A Bose mixture of 3 + 5 particles with masses 1 and 1

In the 3D continuum (ħ = 1), 3 bosons A of mass 1 and 5 bosons B of mass 1 attract through −g/r, with g = 2 for AA, 1 for BB and 1 for AB. Bound the lowest energy E at zero total momentum.

Final and intermediate bounds are rounded outwards (lower ones down, upper ones up). Gaps come from the printed bounds.

1. Sharing the kinetic energy. Give like pairs k = (pᵢ − pⱼ)/2, and unlike ones, with i in A, k = xpᵢ − ypⱼ, where x + y = 1. Each k is conjugate to its pair's separation, so if the kinetic energy is Σ ak², H is a sum of hydrogen atoms, each at least −g²/(4a). Let S and S′ be each species' sum of p², and ±Q its total momentum. Then Σ k² is (3S − Q²)/4 over AA, (5S′ − Q²)/4 over BB, and 5x²S + 3y²S′ + 2xyQ² over AB. Matching the kinetic energy fixes the three a. The best x below comes from a scan.
x = 1/2: (1/4)(3S − Q²)/4 + (1/4)(5S′ − Q²)/4 + (1/4)(5S/4 + 3S′/4 + Q²/2) = S/2 + S′/2,
so E ≥ −(3·2²/(1/4) + 10·1²/(1/4) + 15·1²/(1/4))/4 = −37.
x = 0.45: (158/507)(3S − Q²)/4 + (106/507)(5S′ − Q²)/4 + (400/1521)(1.0125S + 0.9075S′ + 0.495Q²) = S/2 + S′/2,
so E ≥ −(3·2²/(158/507) + 10·1²/(106/507) + 15·1²/(400/1521))/4 ≥ −35.85.

2. Local energy. For ψ > 0, E is at least the least Hψ/ψ (Barta). Take a product of e^(−cr) over pairs, with c = μg and μ the reduced mass. Every 1/r cancels, each pair leaves −c²/(2μ), and each angle leaves −w cos θ, with w the product of the corner's two c over its mass. Maximize each triangle's three angles together. With unit vectors eᵢ along the opposite sides, taken round the triangle, Σ wᵢ cos θᵢ = w₁w₂w₃(Σ 1/wᵢ² − |Σ eᵢ/wᵢ|²)/2. Drop the square, unless one 1/w outweighs the other two: then the maximum is on a line, the two larger w less the smallest. Here c = 1 for AA, 1/2 for BB and 1/2 for AB, and the pairs leave −3 − 10·(1/4) − 15·(1/4) = −37/4.
One triangle AAA: w = 1, 1, 1 give at most 3·1/2 = 1.5
15 triangles AAB: w = 1/2, 1/2, 1/4 give at most 1/2 + 1/2 − 1/4 = 0.75
30 triangles ABB: w = 1/4, 1/4, 1/4 give at most 3·(1/4)/2 = 0.375
Ten triangles BBB: w = 1/4, 1/4, 1/4 give at most 3·(1/4)/2 = 0.375
So E ≥ −37/4 − 1.5 − 15·0.75 − 30·0.375 − 10·0.375 = −37.

3. Product states. Any state bounds E from above, by −V²/(4T) after the best dilation, where V is its attraction and T its kinetic energy less the centre of mass's. N particles of mass m add N(1/m − 1/8)⟨p²⟩/2 to T. Clouds from e^(−ar) and e^(−br) have ⟨1/r₁₂⟩ = ab(a² + 3ab + b²)/(a + b)³, which is 5a/8 at a = b. For e^(−ar²/2) and e^(−br²/2) it's 2√(ab/(π(a + b))). T is 21/16 of an A's ⟨p²⟩ plus 35/16 of a B's.
With A in e^(−7r) and B in e^(−6r), T = (21/16)·49 + (35/16)·36 = 2289/16 and V = 6·5·7/8 + 10·5·6/8 + 15·7·6·(7² + 3·7·6 + 6²)/13³ ≥ 124.25. So E ≤ −124.25²/(4·(2289/16)) ≤ −26.97.
With A in e^(−5r²/2) and B in e^(−2r²), T = 1.5·((21/16)·5 + (35/16)·4) = 735/32 and V = (2/√π)(6·√(5/2) + 10·√2 + 15·√(20/9)) ≥ 51.893. So E ≤ −51.893²/(4·(735/32)) ≤ −29.31.

Result: −35.85 ≤ E ≤ −29.31. Relative to the trial state's total binding, 29.31, the gaps are 26.2% (shared kinetic energy at x = 1/2), 22.3% (shared kinetic energy at x = 0.45) and 26.2% (local energy). Alone, each species' energy is at least −N²(N − 1)mg²/16 (Hall–Post), or −9/2 − 25/4 in all, so mixing gains at least 18.56.

Second case. 3 bosons A of mass 1 and 5 bosons B of mass 1 attract through −g/r, with g = 1 for AA, 1 for BB and 4 for AB.

1. Sharing the kinetic energy.
x = 1/2: (1/4)(3S − Q²)/4 + (1/4)(5S′ − Q²)/4 + (1/4)(5S/4 + 3S′/4 + Q²/2) = S/2 + S′/2,
so E ≥ −(3·1²/(1/4) + 10·1²/(1/4) + 15·4²/(1/4))/4 = −253.
x = 3/8: 0.4(3S − Q²)/4 + (2/15)(5S′ − Q²)/4 + (64/225)(45S/64 + 75S′/64 + 15Q²/32) = S/2 + S′/2,
so E ≥ −(3·1²/0.4 + 10·1²/(2/15) + 15·4²/(64/225))/4 = −3705/16 ≥ −231.6.

2. Local energy. Here c = 1/2 for AA, 1/2 for BB and 2 for AB, and the pairs leave −3·(1/4) − 10·(1/4) − 15·4 = −253/4.
One triangle AAA: w = 1/4, 1/4, 1/4 give at most 3·(1/4)/2 = 0.375
15 triangles AAB: w = 1, 1, 4 give at most (4·1 + 4·1 + 1/4)/2 = 4.125
30 triangles ABB: w = 4, 1, 1 give at most (4·1 + 4·1 + 1/4)/2 = 4.125
Ten triangles BBB: w = 1/4, 1/4, 1/4 give at most 3·(1/4)/2 = 0.375
So E ≥ −253/4 − 0.375 − 15·4.125 − 30·4.125 − 10·0.375 = −253.

3. Product states. T is 21/16 of an A's ⟨p²⟩ plus 35/16 of a B's.
With A in e^(−7r) and B in e^(−6r), T = (21/16)·49 + (35/16)·36 = 2289/16 and V = 3·5·7/8 + 10·5·6/8 + 60·7·6·(7² + 3·7·6 + 6²)/13³ ≥ 292.64. So E ≤ −292.64²/(4·(2289/16)) ≤ −149.6.
With A in e^(−3r²) and B in e^(−5r²/2), T = 1.5·((21/16)·6 + (35/16)·5) = 903/32 and V = (2/√π)(3·√3 + 10·√(5/2) + 60·√(30/11)) ≥ 135.51. So E ≤ −135.51²/(4·(903/32)) ≤ −162.6.

Result: −231.6 ≤ E ≤ −162.6. Relative to the trial state's total binding, 162.6, the gaps are 55.6% (shared kinetic energy at x = 1/2), 42.4% (shared kinetic energy at x = 3/8) and 55.6% (local energy). Alone, each species' energy is at least −N²(N − 1)mg²/16 (Hall–Post), or −9/8 − 25/4 in all, so mixing gains at least 155.2.

Third case. 3 bosons A of mass 1 and 5 bosons B of mass 1 attract through −g/r, with g = 2 for AA, 3 for BB and 4 for AB.

1. Sharing the kinetic energy.
x = 1/2: (1/4)(3S − Q²)/4 + (1/4)(5S′ − Q²)/4 + (1/4)(5S/4 + 3S′/4 + Q²/2) = S/2 + S′/2,
so E ≥ −(3·2²/(1/4) + 10·3²/(1/4) + 15·4²/(1/4))/4 = −342.

2. Local energy. Here c = 1 for AA, 3/2 for BB and 2 for AB, and the pairs leave −3 − 10·(9/4) − 15·4 = −171/2.
One triangle AAA: w = 1, 1, 1 give at most 3·1/2 = 1.5
15 triangles AAB: w = 2, 2, 4 give at most (4·2/2 + 4·2/2 + 2·2/4)/2 = 4.5
30 triangles ABB: w = 4, 3, 3 give at most (4·3/3 + 4·3/3 + 3·3/4)/2 = 5.125
Ten triangles BBB: w = 9/4, 9/4, 9/4 give at most 3·(9/4)/2 = 3.375
So E ≥ −171/2 − 1.5 − 15·4.5 − 30·5.125 − 10·3.375 = −342.

3. Product states. T is 21/16 of an A's ⟨p²⟩ plus 35/16 of a B's.
With A in e^(−r) and B in e^(−r), T = 21/16 + 35/16 = 7/2 and V = 6·5·1/8 + 30·5·1/8 + 60·5·1/8 = 60. So E ≤ −60²/(4·(7/2)) = −1800/7 ≤ −257.1.
With A in e^(−r²/2) and B in e^(−r²/2), T = 1.5·(21/16 + 35/16) = 21/4 and V = (2/√π)(6·√(1/2) + 30·√(1/2) + 60·√(1/2)) ≥ 76.596. So E ≤ −76.596²/(4·(21/4)) ≤ −279.3.

Result: −342 ≤ E ≤ −279.3. Relative to the trial state's total binding, 279.3, the gaps are 22.4% (shared kinetic energy at x = 1/2) and 22.4% (local energy). Alone, each species' energy is at least −N²(N − 1)mg²/16 (Hall–Post), or −9/2 − 225/4 in all, so mixing gains at least 218.5.